A local energy with a node for a linear-plus-quadratic potential in three dimensions

(a) A particle in three dimensions has H = −∇² + V with V = 4r² − r/2 (ħ²/2m = 1). E₀ < E₁ < … are its levels among radial states. Bound the excited level E₁.
(b) As in (a), with V = 4r² − 2r.
(c) As in (a), with V = 4r² − 4r.

Bounds are rounded outwards (lower ones down, upper ones up). Gaps and percentages come from the rounded numbers as printed.

(a) Here ∇²ψ = ψ″ + 2ψ′/r, with weight r².

Let ξ = P exp(−∫W dr) have one node. States that vanish at ξ's node form a subspace of codimension one, on which Barta's argument works on each side, so E₁ ≥ inf U with U = Hξ/ξ = V + div W − W² + (2WP′ − ∇²P)/P and div W = W′ + 2W/r. W is chosen to cancel the pole, and primes mean d/dr.

Take P = r − 3/4 and W = 16r/9. Then
  2WP′ − ∇²P = 32r/9 − 2/r = (32/9 + 8/(3r))(r − 3/4)
  V + div W − W² = 68r²/81 − r/2 + 16/3
  U = 68r²/81 − r/2 + 80/9 + 8/(3r)
  r(U − 625/54) = 68r³/81 − r²/2 − 145r/54 + 8/3 = (r − 5/4)²(68r/81 + 259/162) + 437/2592 ≥ 0
so E₁ ≥ 625/54 > 11.57.

Take P = r − 5/6 and W = 2r − 7/15. Then
  2WP′ − ∇²P = 4r − 14/15 − 2/r = (4 + 12/(5r))(r − 5/6)
  V + div W − W² = 41r/30 + 1301/225 − 14/(15r)
  U = 41r/30 + 2201/225 + 22/(15r)
  r(U − 25/2) = 41r²/30 − 1223r/450 + 22/15 = (41/30)(r − 1)² + 7r/450 + 1/10 ≥ 0
so E₁ ≥ 25/2 = 12.5.

Upper bound. The eigenvalues of H on any two-dimensional subspace, its Ritz values, lie above E₀ and E₁ in turn. Take φ = r e^(−3r) and the orthogonal χ = (r − 5/6)φ. Matrix elements are taken as (g, Hh) = ∫(g′h′ + Vgh). Averaging over the normalized φ², ⟨rⁿ⁺¹⟩/⟨rⁿ⟩ = (n + 5)/6, so ⟨1/r²⟩ = 3, ⟨1/r⟩ = 3/2, ⟨r⟩ = 5/6, ⟨r²⟩ = 5/6, ⟨r³⟩ = 35/36 and ⟨r⁴⟩ = 35/27. Then
  (φ, Hφ) = ⟨4r² − r/2 + 9 − 6/r + 1/r²⟩ = 10/3 − 5/12 + 9 − 9 + 3 = 71/12
  (φ, Hχ) = ⟨4r³ − 23r²/6 + 113r/12 − 33/2 + 7/r − 5/(6r²)⟩ = 35/9 − 115/36 + 565/72 − 33/2 + 21/2 − 5/2 = 1/24
  (χ, Hχ) = ⟨4r⁴ − 43r³/6 + 227r²/18 − 1969r/72 + 101/4 − 15/(2r) + 25/(36r²)⟩ = 140/27 − 1505/216 + 1135/108 − 9845/432 + 101/4 − 45/4 + 25/12 = 97/48
  ‖χ‖² = ⟨r² − 5r/3 + 25/36⟩ = 5/6 − 25/18 + 25/36 = 5/36
The Ritz values solve (E − 71/12)(E − 291/20) = 1/80, so E₀ ≤ 307/30 − √((259/60)² + 1/80) < 5.92 and E₁ ≤ 307/30 + √((259/60)² + 1/80) < 14.56.

So 12.50 ≤ E₁ ≤ 14.56, a gap of 26% of the spacing E₁ − E₀ (7.80). Numerically (uncertified) E₁ ≈ 13.398. On the same scale the lower bounds 11.57 and 12.50 miss it by 23% and 12%, and the upper by 15%.

(b) Take P = r − 3/4 and W = 16r/9. Then
  2WP′ − ∇²P = 32r/9 − 2/r = (32/9 + 8/(3r))(r − 3/4)
  V + div W − W² = 68r²/81 − 2r + 16/3
  U = 68r²/81 − 2r + 80/9 + 8/(3r)
  r(U − 28/3) = 68r³/81 − 2r² − 4r/9 + 8/3 = (68/81)r(r − 2)² + (110/81)(r − 7/5)² + 2/405 ≥ 0
so E₁ ≥ 28/3 > 9.33.

Take P = r − 9/10 and W = 2r − 31/45. Then
  2WP′ − ∇²P = 4r − 62/45 − 2/r = (4 + 20/(9r))(r − 9/10)
  V + div W − W² = 34r/45 + 11189/2025 − 62/(45r)
  U = 34r/45 + 19289/2025 + 38/(45r)
  r(U − 22502/2025) = 34r²/45 − 119r/75 + 38/45 = (34/45)(r − 21/20)² + 103/9000 ≥ 0
so E₁ ≥ 22502/2025 > 11.11.

Upper bound. Take φ = r e^(−3r) and the orthogonal χ = (r − 5/6)φ. Averaging over the normalized φ², ⟨rⁿ⁺¹⟩/⟨rⁿ⟩ = (n + 5)/6, so ⟨1/r²⟩ = 3, ⟨1/r⟩ = 3/2, ⟨r⟩ = 5/6, ⟨r²⟩ = 5/6, ⟨r³⟩ = 35/36 and ⟨r⁴⟩ = 35/27. Then
  (φ, Hφ) = ⟨4r² − 2r + 9 − 6/r + 1/r²⟩ = 10/3 − 5/3 + 9 − 9 + 3 = 14/3
  (φ, Hχ) = ⟨4r³ − 16r²/3 + 32r/3 − 33/2 + 7/r − 5/(6r²)⟩ = 35/9 − 40/9 + 80/9 − 33/2 + 21/2 − 5/2 = −1/6
  (χ, Hχ) = ⟨4r⁴ − 26r³/3 + 136r²/9 − 511r/18 + 101/4 − 15/(2r) + 25/(36r²)⟩ = 140/27 − 455/54 + 340/27 − 2555/108 + 101/4 − 45/4 + 25/12 = 16/9
  ‖χ‖² = ⟨r² − 5r/3 + 25/36⟩ = 5/6 − 25/18 + 25/36 = 5/36
The Ritz values solve (E − 14/3)(E − 64/5) = 1/5, so E₀ ≤ 131/15 − √((61/15)² + 1/5) < 4.65 and E₁ ≤ 131/15 + √((61/15)² + 1/5) < 12.83.

So 11.11 ≤ E₁ ≤ 12.83, a gap of 24% of the spacing E₁ − E₀ (7.21). Numerically (uncertified) E₁ ≈ 11.555. On the same scale the lower bounds 9.33 and 11.11 miss it by 31% and 6.2%, and the upper by 18%.

(c) Take P = r − 4/5 and W = 25r/16. Then
  2WP′ − ∇²P = 25r/8 − 2/r = (25/8 + 5/(2r))(r − 4/5)
  V + div W − W² = 399r²/256 − 4r + 75/16
  U = 399r²/256 − 4r + 125/16 + 5/(2r)
  r(U − 111/16) = 399r³/256 − 4r² + 7r/8 + 5/2 = (r − 8/5)²(399r/256 + 125/128) + 7r²/640 + r/100 ≥ 0
so E₁ ≥ 111/16 > 6.93.

Upper bound. Take φ = r² e^(−7r/2) and the orthogonal χ = (r − 1)φ. Averaging over the normalized φ², ⟨rⁿ⁺¹⟩/⟨rⁿ⟩ = (n + 7)/7, so ⟨1/r²⟩ = 49/30, ⟨1/r⟩ = 7/6, ⟨r⟩ = 1, ⟨r²⟩ = 8/7, ⟨r³⟩ = 72/49 and ⟨r⁴⟩ = 720/343. Then
  (φ, Hφ) = ⟨4r² − 4r + 49/4 − 14/r + 4/r²⟩ = 32/7 − 4 + 49/4 − 49/3 + 98/15 = 423/140
  (φ, Hχ) = ⟨4r³ − 8r² + 65r/4 − 119/4 + 20/r − 4/r²⟩ = 288/49 − 64/7 + 65/4 − 119/4 + 70/3 − 98/15 = 17/490
  (χ, Hχ) = ⟨4r⁴ − 12r³ + 97r²/4 − 99r/2 + 225/4 − 26/r + 4/r²⟩ = 2880/343 − 864/49 + 194/7 − 99/2 + 225/4 − 91/3 + 98/15 = 9797/6860
  ‖χ‖² = ⟨r² − 2r + 1⟩ = 8/7 − 2 + 1 = 1/7
The Ritz values solve (E − 423/140)(E − 9797/980) = 289/34300, so E₀ ≤ 6379/980 − √((1709/490)² + 289/34300) < 3.03 and E₁ ≤ 6379/980 + √((1709/490)² + 289/34300) < 10.00.

So 6.93 ≤ E₁ ≤ 10.00, a gap of 48% of the spacing E₁ − E₀ (6.45). Numerically (uncertified) E₁ ≈ 9.000. On the same scale the lower bound misses it by 32%, and the upper by 16%.